Relaxation rate of a birth–death process with self-repressed production

A count n = 0, 1, 2, … rises by one at rate b(n) = 40/(n + 4) (self-repressed production) and falls by one at rate d(n) = 2n + 4n²/(n² + 4) (decay + sigmoidal predation). Bound the generator's gap Δ, with no cut-off on n.

Bounds are rounded outwards (lower ones down, upper ones up), and the constant B in Hardy's inequality is rounded up. Percentages come from the printed bounds.

For any observable f, the differences f(n+1) − f(n) decay under a tridiagonal matrix whose row n is −d(n), a(n) = b(n) + d(n+1), −b(n+1). Constants drop out, so its lowest level is Δ. A positive trial vector with successive ratios v(n) gives Chen's Barta-type bound Δ ≥ inf κ(n), κ = a(n) − d(n)/v(n−1) − b(n+1)v(n).
With v = 1, κ = (2n⁶ + 22n⁵ + 134n⁴ + 370n³ + 1208n² + 1784n + 1920)/[(n + 5)(n + 4)(n² + 2n + 5)(n² + 4)], and runs 4.8, 68/15, 3.72, 3.15, 2.80, 2.60, …. Its infimum is the limit n → ∞, so Δ ≥ 2.
With v = 8/7, κ = (7n⁷ + 147n⁶ + 939n⁵ + 4297n⁴ + 10734n³ + 30564n² + 44432n + 40960)/[28(n + 5)(n + 4)(n² + 2n + 5)(n² + 4)], and runs 128/35, 3.93, 3.66, 917/260, 3.57, 3.71, …. Its least value is at n = 3, so Δ ≥ 917/260.

From π(n+1)/π(n) = b(n)/d(n+1), the equilibrium π runs 0.064, 0.227, 0.303, 0.230, 0.117, 0.044, 0.012, 0.0028, …, with median 2. Hardy's inequality gives Δ ≥ 1/(4B), where B is the largest product of a tail's probability and the resistance Σ1/(πb) between it and the median. From the unrounded π, the largest on each side are 0.2905 × 0.5508 for n ≤ 1 and 0.1769 × 1.256 for n ≥ 4. So Δ ≥ 1/(4 × 0.223) ≥ 1.12.

To force κ ≥ x, take p(n) = b(n+1)v(n) from the pivots p(n) = a(n) − x − b(n)d(n)/p(n−1):
n | b | d | a | p at x = 3.67, rounded down | at 3.68, up
0 | 10 | 0 | 12.8 | 9.13 | 9.12
1 | 8 | 2.8 | 14 | 7.876 | 7.864
2 | 20/3 | 6 | 602/39 | 6.687 | 6.67
3 | 40/7 | 114/13 | 592/35 | 5.75 | 5.722
4 | 5 | 11.2 | 535/29 | 5.039 | 4.982
5 | 40/9 | 390/29 | 902/45 | 4.512 | 4.368
6 | 4 | 15.6 | 1150/53 | 4.198 | 3.733
7 | 40/11 | 938/53 | 4376/187 | 4.4 | 2.482
8 | 10/3 | 336/17 | 6412/255 | – | −5.078
As p(7) ≥ (5/4)b(8), continue with v = 5/4. Then κ(8 + j) − 3.67 ≥ (40j⁷ + 2593j⁶ + 70627j⁵ + 1051351j⁴ + 9250209j³ + 48106248j² + 136807572j + 163851440)/[100(j + 12)(j + 13)(j² + 16j + 68)(j² + 18j + 85)] ≥ 0, so Δ ≥ 3.67. The pivot −5.078 shows that a finite block has a level at or below 3.68, so Δ ≤ 3.68.

The same two tests, with x optimized:
pivots kept | tail v | Δ ≥ | Δ ≤ | width over the best upper bound | seconds
2 | 6/5 | 3.57 | 8.63 | 138% | 0.4
3 | 6/5 | 3.575 | 6.24 | 73% | 0.4
5 | 8/7 | 3.663 | 4.20 | 15% | 0.3
7 | 10/9 | 3.67360 | 3.731 | 1.6% | 0.4
9 | 11/10 | 3.67438 | 3.6771 | 0.074% | 0.4
10 | 11/10 | 3.67443 | 3.67487 | 0.012% | 0.3
12 | 11/10 | 3.67444 | 3.67446 | <0.001% | 0.4

So 3.67444 ≤ Δ ≤ 3.67446, a width of under 0.001% of the upper bound. Hardy reaches 30% of that bound, and v = 8/7 reaches 96%. The test function n has ⟨b⟩/Var n ≈ 6.63/1.77, about 1.02 times that bound (uncertified).